Ground-state bootstrap of a loop of three Josephson junctions

Superconducting islands 1 and 2 and the ground, 0, are joined by the junctions 1–0 (area 0.5), 1–2 (flux phase π/2) and 2–0. A junction of the default area, 1, has capacitance C and Josephson energy 6, in units of e²/2C. A further capacitance 0.5C joins 1–2. H = 4nᵀc⁻¹n + V, where c is the capacitance matrix in units of C, nⱼ = −i ∂/∂φⱼ counts Cooper pairs, with no cut-off, and
  V = −3 cos φ₁ − 6 cos φ₂ + 6 sin(φ₁ − φ₂).
Bound the ground energy E₀ on both sides.

Bounds, including derived ones, are rounded outwards (lower ones down, upper ones up). Gaps and growth factors come from the printed numbers.

Here c = [2, −1.5; −1.5, 2.5], so the charging energy is (40n₁² + 48n₁n₂ + 32n₂²)/11. For an angle θ, write i[H, θ] = 2κm with [θ, m] = i, and V′ = i[m, V]. The stationarity of m sin tθ is the recursion 2κt⟨m cos tθ m⟩ = ⟨V′ sin tθ⟩ − ½κt³⟨cos tθ⟩. For instance, at t = 1:
  θ = φ₁: κ = 40/11, m = n₁ + 0.6n₂, V′ = 3 sin φ₁ + 3.6 sin φ₂ + 2.4 cos(φ₁ − φ₂)
    ⟨m cos θ m⟩ = (165 − 200⟨cos φ₁⟩ + 132⟨sin φ₂⟩ − 165⟨cos 2φ₁⟩ − 198⟨cos(φ₁ + φ₂)⟩ + 198⟨cos(φ₁ − φ₂)⟩ + 132⟨sin(2φ₁ − φ₂)⟩)/800
  θ = φ₁ − φ₂: κ = 24/11, m = (2n₁ − n₂)/3, V′ = 2 sin φ₁ − 2 sin φ₂ + 6 cos(φ₁ − φ₂)
    ⟨m cos θ m⟩ = (11⟨cos φ₁⟩ + 11⟨cos φ₂⟩ − 12⟨cos(φ₁ − φ₂)⟩ − 11⟨cos(2φ₁ − φ₂)⟩ − 11⟨cos(φ₁ − 2φ₂)⟩ + 33⟨sin(2φ₁ − 2φ₂)⟩)/48
  θ = φ₂: κ = 32/11, m = 0.75n₁ + n₂, V′ = 2.25 sin φ₁ + 6 sin φ₂ − 1.5 cos(φ₁ − φ₂)
    ⟨m cos θ m⟩ = (264 − 66⟨sin φ₁⟩ − 128⟨cos φ₂⟩ − 99⟨cos(φ₁ + φ₂)⟩ + 99⟨cos(φ₁ − φ₂)⟩ − 264⟨cos 2φ₂⟩ + 66⟨sin(φ₁ − 2φ₂)⟩)/512

For a real periodic F, H is the local energy ε = (H exp F)/exp F plus a positive form in the operators ∂ⱼ − ∂ⱼF. Take
  F = 0.3 cos φ₁ + 0.8 cos φ₂ − 0.9 sin(φ₁ − φ₂)
  ∂₁F = −0.3 sin φ₁ − 0.9 cos(φ₁ − φ₂)
  ∂₂F = −0.8 sin φ₂ + 0.9 cos(φ₁ − φ₂)
  ε = (−544 − 525 cos φ₁ + 144 sin φ₁ − 1010 cos φ₂ − 108 sin φ₂ + 45 cos 2φ₁ + 144 cos(φ₁ + φ₂) − 144 cos(φ₁ − φ₂) + 1110 sin(φ₁ − φ₂) + 256 cos 2φ₂ − 108 sin(2φ₁ − φ₂) − 144 sin(φ₁ − 2φ₂) − 243 cos(2φ₁ − 2φ₂))/275
A sum of squares proves ε ≥ −8.7, so E₀ ≥ −8.7. With more harmonics,
  F = 0.34 cos φ₁ + 1.02 cos φ₂ − 1.21 sin(φ₁ − φ₂) − 0.05 cos 2φ₂ + 0.02 sin(φ₁ − 2φ₂) + 0.06 cos(2φ₁ − 2φ₂)
  ε = (−92187 − 48500 cos φ₁ + 25076 sin φ₁ − 73304 cos φ₂ − 16456 sin φ₂ + 6020 cos 2φ₁ + 20808 cos(φ₁ + φ₂) − 2420 sin(φ₁ + φ₂) − 20808 cos(φ₁ − φ₂) + 81648 sin(φ₁ − φ₂) + 25616 cos 2φ₂ − 136 sin 2φ₂ − 2448 cos(2φ₁ − φ₂) − 16456 sin(2φ₁ − φ₂) − 2040 cos(φ₁ + 2φ₂) + 408 cos(φ₁ − 2φ₂) − 21084 sin(φ₁ − 2φ₂) − 8160 cos 3φ₂ − 29523 cos(2φ₁ − 2φ₂) − 136 sin(2φ₁ − 2φ₂) + 4460 sin(φ₁ − 3φ₂) + 400 cos 4φ₂ + 1632 cos(3φ₁ − 2φ₂) + 4384 cos(2φ₁ − 3φ₂) − 200 sin(φ₁ − 4φ₂) − 8712 sin(3φ₁ − 3φ₂) − 276 cos(2φ₁ − 4φ₂) + 192 sin(3φ₁ − 4φ₂) + 432 cos(4φ₁ − 4φ₂))/27500
Now ε ≥ −8.2, so E₀ ≥ −8.2.

At level L, an operator O combines products of up to L of V's exponentials, and of up to L − 1 with one nⱼ. Every state has ⟨O†O⟩ ≥ 0, and the ground state is stationary and has ⟨O†[H, O]⟩ ≥ 0 too. The least and greatest ⟨H⟩ that they allow bound E₀, by exactly checked semidefinite duals. The gap is from the lower bound to the best trial energy, relative to the zero-point energy, E₀ − min V ≈ 5.58.

L | operators | lower, from ⟨O†O⟩ alone | lower | upper | gap | seconds
1 | 9 | −8.17 | −8.06 | none | 0.077 | 0.04
2 | 33 | −7.667 | −7.6386 | −6.44 | 0.0014 | 0.7

Trial states give E₀ ≤ −6.19 (a product state) and E₀ ≤ −7.6306 (all |nⱼ| ≤ 15). With constraints left out at level 2:

restriction | lower | distance from the best trial energy grows by
no exponential multiplies an nⱼ | −7.728 | ×12
only multiples of one term's angle | −7.643 | ×1.6
no new operator uses φ₁ | −7.646 | ×1.9
no new operator uses φ₁ − φ₂ | −7.666 | ×4.4
no new operator uses φ₂ | −7.666 | ×4.4

The constraints bound other means too. The last two columns are uncertified.

mean of | certified at level 2, with ⟨H⟩ ≤ the trial energy | an optimum of ⟨O†O⟩ ≥ 0 at level 1 | product state
cos φ₁ | [0.4492, 0.4545] | 0.46 | 0.51
sin(φ₁ − φ₂) | [−0.7560, −0.7508] | −0.76 | −0.52
cos φ₂ | [0.7164, 0.7240] | 0.72 | 0.76
n₁² | [0.590, 0.607] | 0.49 | 0.38
n₁n₂ | [−0.464, −0.449] | −0.38 | 0 within 10⁻⁴
cos(φ₁ − φ₂) | [0.2628, 0.2662] | 0.27 | 0.26
n₂² | [0.813, 0.830] | 0.67 | 0.57

With a flux phase of 0 on junction 1–2 instead, level 2 and a trial state put E₀ in [−8.9646, −8.9554], lower by at least 1.31. With a flux phase of π on junction 1–2 instead, level 2 and a trial state put E₀ in [−5.2814, −5.2746], higher by at least 2.34. The harmonic approximation min V + ½Σω, with min V ≈ −13.211 and ω ≈ 5.52, 6.42, gives −7.241, which is provably too high.